Frustration among ten commuting Pauli strings on four qubits

Each site has a spin ½ with Pauli matrices X, Y, Z, and a string is a product of these. Using the relations among its commuting terms, find the lowest eigenvalue E₀ of
  (a) H = −3X₁X₂ + 3X₁X₃ + X₁Y₄ − 2X₂X₃ + 2X₂Y₄ + 3X₃Y₄ − 3Y₁Z₂Z₃Z₄ − Z₁Y₂Y₃X₄ + 2Z₁Z₂Y₃Z₄ − 3X₁X₂X₃Y₄
  (b) H = −2Y₁Y₂ + Y₁Y₃ + 2Y₁Y₄ − 2Y₂Y₃ − Y₂Y₄ − Y₃Y₄ + 2Z₁X₂Z₃Z₄ − 2Z₁X₂X₃X₄ − X₁Z₂X₃X₄ + Y₁Y₂Y₃Y₄
  (c) H = 5Y₁Y₂ − 2Y₁Y₃ + 2Y₁Y₄ + 4Y₂Y₃ − 2Y₂Y₄ − 4Y₃Y₄ − 3X₁Z₂Z₃Z₄ − 5X₁Z₂X₃X₄ + 2Z₁X₂X₃X₄ − 2Z₁Z₂X₃Z₄
  (d) H = −4Y₁Y₂ + 4Y₁Y₃ − 2Y₁Y₄ − 3Y₂Y₃ + 3Y₂Y₄ − 3Y₃Y₄ − 5Z₁Z₂X₃X₄ − 4Z₁Z₂Z₃Z₄ − 2X₁X₂Z₃Z₄ − 5X₁Z₂X₃Z₄

(a) Give each string the sign that H favours: g₁ = X₁X₂, g₂ = −X₁X₃, g₃ = −X₁Y₄, g₄ = X₂X₃, g₅ = −X₂Y₄, g₆ = −X₃Y₄, g₇ = Y₁Z₂Z₃Z₄, g₈ = Z₁Y₂Y₃X₄, g₉ = −Z₁Z₂Y₃Z₄, g₁₀ = X₁X₂X₃Y₄. With the projectors uₖ = (1 − gₖ)/2,
  H = −23 + 6u₁ + 6u₂ + 2u₃ + 4u₄ + 4u₅ + 6u₆ + 6u₇ + 2u₈ + 4u₉ + 6u₁₀.

Where a product is −1, at least one factor is −1. Among the frustrated products are
  g₁g₂g₄ = (−X₂X₃)(X₂X₃) = −1, so u₁ + u₂ + u₄ ≥ 1
  g₁g₆g₁₀ = (−X₁X₂X₃Y₄)(X₁X₂X₃Y₄) = −1, so u₁ + u₆ + u₁₀ ≥ 1
  g₂g₃g₆ = (X₃Y₄)(−X₃Y₄) = −1, so u₂ + u₃ + u₆ ≥ 1
  g₃g₄g₁₀ = (−X₁X₂X₃Y₄)(X₁X₂X₃Y₄) = −1, so u₃ + u₄ + u₁₀ ≥ 1
With weights 1, 5, 1 and 1 they add up to 6u₁ + 2u₂ + 2u₃ + 2u₄ + 6u₆ + 6u₁₀ ≥ 8. No coefficient exceeds H's, so E₀ ≥ −23 + 8 = −15.

The strings g₁, g₂, g₃ and g₇ are independent, so some state has g₁ = g₃ = −1, g₂ = g₇ = 1. In it
  g₄ = −g₁g₂ = 1
  g₅ = g₁g₃ = 1
  g₆ = −g₂g₃ = 1
  g₈ = g₁g₂g₃g₇ = 1
  g₉ = g₂g₇ = 1
  g₁₀ = g₁g₂g₃ = 1
It pays for g₁ and g₃, and has energy −23 + 6 + 2 = −15. The bounds meet, so E₀ = −15.

(b) Let g₁ = Y₁Y₂, g₂ = −Y₁Y₃, g₃ = −Y₁Y₄, g₄ = Y₂Y₃, g₅ = Y₂Y₄, g₆ = Y₃Y₄, g₇ = −Z₁X₂Z₃Z₄, g₈ = Z₁X₂X₃X₄, g₉ = X₁Z₂X₃X₄, g₁₀ = −Y₁Y₂Y₃Y₄. Then
  H = −15 + 4u₁ + 2u₂ + 4u₃ + 4u₄ + 2u₅ + 2u₆ + 4u₇ + 4u₈ + 2u₉ + 2u₁₀.

Among the frustrated products are
  g₁g₂g₄ = (−Y₂Y₃)(Y₂Y₃) = −1, so u₁ + u₂ + u₄ ≥ 1
  g₁g₃g₅ = (−Y₂Y₄)(Y₂Y₄) = −1, so u₁ + u₃ + u₅ ≥ 1
  g₇g₉g₁₀ = (Y₁Y₂Y₃Y₄)(−Y₁Y₂Y₃Y₄) = −1, so u₇ + u₉ + u₁₀ ≥ 1
With weights 2, 2 and 2 they add up to 4u₁ + 2u₂ + 2u₃ + 2u₄ + 2u₅ + 2u₇ + 2u₉ + 2u₁₀ ≥ 6, so E₀ ≥ −15 + 6 = −9.

The strings g₁, g₂, g₃ and g₇ are independent, so some state has g₁ = −1, g₂ = g₃ = g₇ = 1. In it
  g₄ = −g₁g₂ = 1
  g₅ = −g₁g₃ = 1
  g₆ = g₂g₃ = 1
  g₈ = g₂g₃g₇ = 1
  g₉ = g₁g₂g₃g₇ = −1
  g₁₀ = −g₁g₂g₃ = 1
It pays for g₁ and g₉, and has energy −15 + 4 + 2 = −9. The bounds meet, so E₀ = −9.

(c) Let g₁ = −Y₁Y₂, g₂ = Y₁Y₃, g₃ = −Y₁Y₄, g₄ = −Y₂Y₃, g₅ = Y₂Y₄, g₆ = Y₃Y₄, g₇ = X₁Z₂Z₃Z₄, g₈ = X₁Z₂X₃X₄, g₉ = −Z₁X₂X₃X₄, g₁₀ = Z₁Z₂X₃Z₄. Then
  H = −31 + 10u₁ + 4u₂ + 4u₃ + 8u₄ + 4u₅ + 8u₆ + 6u₇ + 10u₈ + 4u₉ + 4u₁₀.

Among the frustrated products are
  g₂g₃g₆ = (−Y₃Y₄)(Y₃Y₄) = −1, so u₂ + u₃ + u₆ ≥ 1
  g₆g₇g₈ = (−X₁Z₂X₃X₄)(X₁Z₂X₃X₄) = −1, so u₆ + u₇ + u₈ ≥ 1
With weights 4 and 4 they add up to 4u₂ + 4u₃ + 8u₆ + 4u₇ + 4u₈ ≥ 8, so E₀ ≥ −31 + 8 = −23.

The strings g₁, g₂, g₃ and g₇ are independent, so some state has g₁ = g₂ = g₃ = g₇ = 1. In it
  g₄ = g₁g₂ = 1
  g₅ = g₁g₃ = 1
  g₆ = −g₂g₃ = −1
  g₈ = g₂g₃g₇ = 1
  g₉ = g₁g₂g₃g₇ = 1
  g₁₀ = g₂g₇ = 1
It pays for g₆, and has energy −31 + 8 = −23. The bounds meet, so E₀ = −23.

(d) Let g₁ = Y₁Y₂, g₂ = −Y₁Y₃, g₃ = Y₁Y₄, g₄ = Y₂Y₃, g₅ = −Y₂Y₄, g₆ = Y₃Y₄, g₇ = Z₁Z₂X₃X₄, g₈ = Z₁Z₂Z₃Z₄, g₉ = X₁X₂Z₃Z₄, g₁₀ = X₁Z₂X₃Z₄. Then
  H = −35 + 8u₁ + 8u₂ + 4u₃ + 6u₄ + 6u₅ + 6u₆ + 10u₇ + 8u₈ + 4u₉ + 10u₁₀.

Among the frustrated products are
  g₁g₃g₅ = (Y₂Y₄)(−Y₂Y₄) = −1, so u₁ + u₃ + u₅ ≥ 1
  g₁g₈g₉ = (−X₁X₂Z₃Z₄)(X₁X₂Z₃Z₄) = −1, so u₁ + u₈ + u₉ ≥ 1
  g₄g₅g₆ = (−Y₃Y₄)(Y₃Y₄) = −1, so u₄ + u₅ + u₆ ≥ 1
  g₆g₇g₈ = (−Z₁Z₂Z₃Z₄)(Z₁Z₂Z₃Z₄) = −1, so u₆ + u₇ + u₈ ≥ 1
With weights 4, 4, 2 and 4 they add up to 8u₁ + 4u₃ + 2u₄ + 6u₅ + 6u₆ + 4u₇ + 8u₈ + 4u₉ ≥ 14, so E₀ ≥ −35 + 14 = −21.

The strings g₁, g₂, g₃ and g₇ are independent, so some state has g₁ = −1, g₂ = g₃ = g₇ = 1. In it
  g₄ = −g₁g₂ = 1
  g₅ = −g₁g₃ = 1
  g₆ = −g₂g₃ = −1
  g₈ = g₂g₃g₇ = 1
  g₉ = −g₁g₂g₃g₇ = 1
  g₁₀ = g₃g₇ = 1
It pays for g₁ and g₆, and has energy −35 + 8 + 6 = −21. The bounds meet, so E₀ = −21.